Is the CCSD density matrix that of any state? HMgF with Mg–F at 3.5 Å, (8e, 8o)

The model geometry is linear, with these bond lengths in Å: Mg–F 1.76; Mg–H 1.69. From there Mg–F is set to 3.5 Å, the pieces moving rigidly. H is the Coulomb Hamiltonian of 8 electrons in the 8 natural orbitals of a ¹A₁ CASSCF/cc-pVDZ solution, with 7 inner orbitals (5 a₁, 1 b₁, 1 b₂) kept full. This finite model is defined by its integrals in double precision, and its lower bounds say nothing about the continuum.

Orbitals (C2v labels; main atomic weights; outer means beyond the valence shells):
1 (b₁), 2 (b₂): F 2pπ
3 (a₁): σ(Mg–H); H 1s 64%, Mg 3s 31%
4 (a₁): σ(Mg–F); F 2p 77%, Mg 3s 10%
5 (a₁): σ*(Mg–F, Mg–H); Mg 3s 43%, F 2p 22%, Mg 3p 17%
6 (a₁): σ*(Mg–H); Mg 3p 60%, H 1s 19%
7 (b₁), 8 (b₂): outer F pπ

The determinant Φ with occupations |22220000⟩ lies at −299.4570 hartree. E is H's lowest singlet eigenvalue, in millihartree (mEh) from there, and −E will be called the correlation energy. Which positivity conditions do the CCSD moments break, and does that take the CCSD energy below E?

Energy bounds are rounded outwards (lower ones down, upper ones up), and the Hartree–Fock, MP2, CCSD and CCSD(T) energies towards E. The bounds' gaps, and the percentages that follow, come from the printed numbers.

⟨H⟩ is linear in the one- and two-electron density matrices (the moments), so its minimum under conditions that every state obeys is a lower bound, here certified in interval arithmetic. The minimizing moments are called the optimum. With annihilators a, occupations n = a†a and their total N, ⟨B†B⟩ ≥ 0 for any linear combination B of monomials aa (D), a†a† (Q) or a†a (G). For aaa (T1) or a†aa (T2), the three-electron terms cancel in ⟨B†B + BB†⟩ ≥ 0. The moments are spin-invariant, and obey the sum rules ⟨X(N − 8)⟩ = ⟨XS_z⟩ = 0 for X = 1 or a†a.

Full CI (492 ¹A₁ functions) gives a state Ψ with the leading weights |22220000⟩ 0.897, |22202000⟩ 0.062, |22020200⟩ 0.0078, |22021100⟩ 0.0068, |12211010⟩ 0.0042, |21211001⟩ 0.0042. Ψ proves E ≤ −141.934 and is numerically exact, so a lower bound's gap to that is its own slack. MP2, CCSD (iterated from the CISD amplitudes) and CCSD(T) are floating-point values for the same H, on the restricted Hartree–Fock solution that Φ relaxes to. Its HOMO–LUMO gap is 0.42 hartree. In mEh from Φ, it lies at −6.942, MP2 at −129.958, CCSD at −139.154 and CCSD(T) at −141.968.

The CCSD moments are symmetrized matrix elements between its left (Λ) and right states. They obey the sum rules and give its energy, but since the two states differ, squares need not be positive. Like the optima, they are uncertified. In this selection, n with no arrow counts both spins, and S is an orbital's spin.
rounded mean of | Ψ | CCSD | DQG+T1+T2 | DQG
n₁, n₂ | 1.985 | 1.986 | 1.985 | 1.978
n₃ | 1.962 | 1.962 | 1.962 | 1.956
n₄ | 1.856 | 1.867 | 1.856 | 1.847
n₅ | 0.152 | 0.141 | 0.153 | 0.175
n₆ | 0.030 | 0.030 | 0.030 | 0.033
n₇, n₈ | 0.015 | 0.014 | 0.015 | 0.017
a†₅↑a†₅↓a₄↓a₄↑ | −0.241 | −0.233 | −0.241 | −0.245
a†₆↑a†₆↓a₃↓a₃↑ | −0.093 | −0.093 | −0.093 | −0.103
a†₇↑a†₇↓a₁↓a₁↑ | −0.051 | −0.051 | −0.051 | −0.058
S₅·S₆ | −0.007 | −0.008 | −0.007 | −0.008
S₁·S₇ | −0.007 | −0.006 | −0.007 | −0.007

An eigenvalue is the least value of a condition's mean square over B with coefficients of norm 1. For the CCSD moments:
condition | eigenvalue | its operator B
D | −0.00020 | 0.72 a₆↓a₆↑ + 0.44 a₆↓a₅↑ − 0.44 a₆↑a₅↓ + 0.24 a₅↓a₅↑ + …
Q | −0.00017 | 0.82 a†₄↑a†₄↓ + 0.33 a†₃↑a†₄↓ − 0.33 a†₃↓a†₄↑ + 0.21 a†₅↑a†₅↓ − 0.19 a†₁↑a†₁↓ + …
G | −0.00028 | 0.45 a†₁↑a₇↑ + 0.45 a†₁↓a₇↓ + 0.45 a†₂↑a₈↑ + 0.45 a†₂↓a₈↓ + 0.30 a†₄↑a₅↑ + …
T1 | −0.00007 | 0.58 a₅↓a₅↑a₃↑ − 0.40 a₆↑a₄↓a₃↑ + 0.39 a₆↓a₄↑a₃↑ − 0.30 a₆↓a₆↑a₃↑ − 0.29 a₆↓a₅↑a₃↑ + …
T2 | −0.00086 | 0.45 n₅↓a₅↑ + 0.32 n₆↓a₅↑ − 0.23 n₄↓a₅↑ + 0.23 n₃↓a₆↑ + 0.23 n₃↑a₆↑ + …

CCSD violates D, for example on orbitals 1 [F 2pπ], 4 [σ(Mg–F)], 5 [σ*(Mg–F, Mg–H)] and 7 [outer F pπ]. Take B₁ = a₄↑a₁↑ and B₂ = a₇↑a₅↑.
rounded mean of | Ψ | CCSD
B₁†B₁ = n₁↑n₄↑ | 0.92210 | 0.92706
B₂†B₂ = n₅↑n₇↑ | 0.00150 | 0.00069
B₁†B₂ = a†₁↑a†₄↑a₇↑a₅↑ | −0.02735 | −0.02615
In the last column the cross term's size exceeds the Cauchy–Schwarz limit √(0.92706×0.00069) = 0.02529. For B = B₁ + 31B₂, ⟨B†B⟩ = 0.92706 + 961×0.00069 − 62×0.02615 = −0.03115, against 0.66790 in Ψ.

CCSD violates Q, for example on orbitals 3 [σ(Mg–H)], 4 [σ(Mg–F)], 5 [σ*(Mg–F, Mg–H)] and 6 [σ*(Mg–H)]. Take B₁ = a†₅↑a†₆↑ and B₂ = a†₃↑a†₄↑.
rounded mean of | Ψ | CCSD
B₁†B₁ = (1−n₅↑)(1−n₆↑) = 1 − n₅↑ − n₆↑ + n₅↑n₆↑ | 0.90988 | 0.91448
B₂†B₂ = (1−n₃↑)(1−n₄↑) = 1 − n₃↑ − n₄↑ + n₃↑n₄↑ | 0.00102 | 0.00001
B₁†B₂ = a₆↑a₅↑a†₃↑a†₄↑ = a†₃↑a†₄↑a₆↑a₅↑ | −0.00760 | −0.00727
In the last column the cross term's size exceeds the Cauchy–Schwarz limit √(0.91448×0.00001) = 0.00302. For B = B₁ + 81B₂, ⟨B†B⟩ = 0.91448 + 6561×0.00001 − 162×0.00727 = −0.19765, against 6.37090 in Ψ.

CCSD violates G, for example on orbitals 1 [F 2pπ], 4 [σ(Mg–F)], 5 [σ*(Mg–F, Mg–H)] and 7 [outer F pπ]. Take B₁ = a†₇↑a₄↓, B₂ = a†₁↑a₅↓ and B₃ = a†₄↑a₇↓.
rounded mean of | Ψ | CCSD
B₁†B₁ = n₄↓(1−n₇↑) = n₄↓ − n₄↓n₇↑ | 0.92288 | 0.92785
B₂†B₂ = (1−n₁↑)n₅↓ = n₅↓ − n₁↑n₅↓ | 0.00223 | 0.00142
B₃†B₃ = (1−n₄↑)n₇↓ = n₇↓ − n₄↑n₇↓ | 0.00220 | 0.00142
B₁†B₂ = a†₄↓a₇↑a†₁↑a₅↓ = a†₁↑a†₄↓a₇↑a₅↓ | −0.03652 | −0.03541
B₁†B₃ = a†₄↓a₇↑a†₄↑a₇↓ = −a†₄↑a†₄↓a₇↓a₇↑ | 0.00414 | 0.00401
B₂†B₃ = a†₅↓a₁↑a†₄↑a₇↓ = −a†₄↑a†₅↓a₇↓a₁↑ | −0.00057 | −0.00058
For B = B₁ + 24B₂ + 7B₃, the last column gives ⟨B†B⟩ = 0.92785 + 576×0.00142 + 49×0.00142 − 48×0.03541 + 14×0.00401 − 336×0.00058 = −0.02307, against 0.42864 in Ψ.

CCSD violates T2, for example on orbitals 3 [σ(Mg–H)], 4 [σ(Mg–F)], 5 [σ*(Mg–F, Mg–H)] and 6 [σ*(Mg–H)]. Take B₁ = a†₆↓a₄↑a₃↑, B₂ = a†₃↓a₆↑a₄↑, B₃ = a†₅↓a₆↑a₅↑ and B₄ = a†₆↓a₆↑a₅↑, with {B₁†, B₃} = 0 (braces are anticommutators).
rounded mean of | Ψ | CCSD
{B₁†, B₁} = n₃↑n₄↑(1−n₆↓) + (1−n₃↑)(1−n₄↑)n₆↓ = n₆↓ + n₃↑n₄↑ − n₃↑n₆↓ − n₄↑n₆↓ | 0.910588 | 0.914258
{B₂†, B₂} = (1−n₃↓)n₄↑n₆↑ + n₃↓(1−n₄↑)(1−n₆↑) | 0.079847 | 0.076320
{B₃†, B₃} = n₅↑(1−n₅↓)n₆↑ + (1−n₅↑)n₅↓(1−n₆↑) | 0.004543 | 0.004339
{B₄†, B₄} = n₅↑n₆↑(1−n₆↓) + (1−n₅↑)(1−n₆↑)n₆↓ | 0.000540 | 0.000476
{B₁†, B₂} = [n₄↑ + (1−n₄↑)]a†₃↑a†₃↓a₆↓a₆↑ = a†₃↑a†₃↓a₆↓a₆↑ | −0.092675 | −0.093375
{B₁†, B₄} = [(1−n₆↓) + n₆↓]a†₃↑a†₄↑a₆↑a₅↑ = a†₃↑a†₄↑a₆↑a₅↑ | −0.007598 | −0.007274
{B₂†, B₃} = [n₆↑ + (1−n₆↑)]a†₄↑a†₅↓a₅↑a₃↓ = a†₄↑a†₅↓a₅↑a₃↓ | −0.000882 | −0.000866
{B₂†, B₄} = [n₆↑ + (1−n₆↑)]a†₄↑a†₆↓a₅↑a₃↓ = a†₄↑a†₆↓a₅↑a₃↓ | 0.002549 | 0.002435
{B₃†, B₄} = −[n₅↑n₆↑ − (1−n₅↑)(1−n₆↑)]a†₆↓a₅↓ = (1 − n₅↑ − n₆↑)a†₆↓a₅↓ | 0.001284 | 0.001276
For B = B₁ − 4B₂ − 40B₃ + 135B₄, the last column gives ⟨B†B + BB†⟩ = 0.914258 + 16×0.076320 + 1600×0.004339 + 18225×0.000476 + 8×0.093375 − 270×0.007274 − 320×0.000866 − 1080×0.002435 − 10800×0.001276 = −0.151822, against 1.086020 in Ψ.

The lower bounds L are:
conditions | L | gap over −E | seconds
DQ | −1099.820 | 675% | 0.07
DQG | −150.300 | 5.9% | 0.1
DQG+T1 | −144.884 | 2.1% | 0.3
DQG+T1+T2 | −142.184 | 0.18% | 2.0
Each comes with an identity ⟨H⟩ − L = a sum of squares, which holds for any moments that obey the sum rules. Split by condition, the certificates found give, in mEh:
certificate | moments | D | Q | G | T1 | T2 | rounding | ⟨H⟩ − L
DQ | Ψ | 342.582 | 615.303 | – | – | – | 0.001 | 957.886
DQ | CCSD | 336.861 | 623.804 | – | – | – | 0.001 | 960.666
DQG | Ψ | 1.878 | 1.152 | 5.335 | – | – | 0.001 | 8.366
DQG | CCSD | 2.118 | 1.311 | 7.717 | – | – | 0.000 | 11.146
DQG+T1 | Ψ | 0.278 | 0.290 | 1.818 | 0.564 | – | 0.000 | 2.950
DQG+T1 | CCSD | 0.121 | 0.694 | 4.234 | 0.680 | – | 0.001 | 5.730
DQG+T1+T2 | Ψ | 0.000 | 0.001 | 0.090 | 0.007 | 0.151 | 0.001 | 0.250
DQG+T1+T2 | CCSD | 0.000 | 0.020 | 0.850 | 0.069 | 2.090 | 0.001 | 3.030

CCSD is at least 2.780 mEh above E (about 2.0% of −E), although no state has its moments. CCSD(T) lies within the last pair of printed bounds, which do not say on which side of E it is. MP2 is at least 11.976 mEh above E (about 8.4% of −E).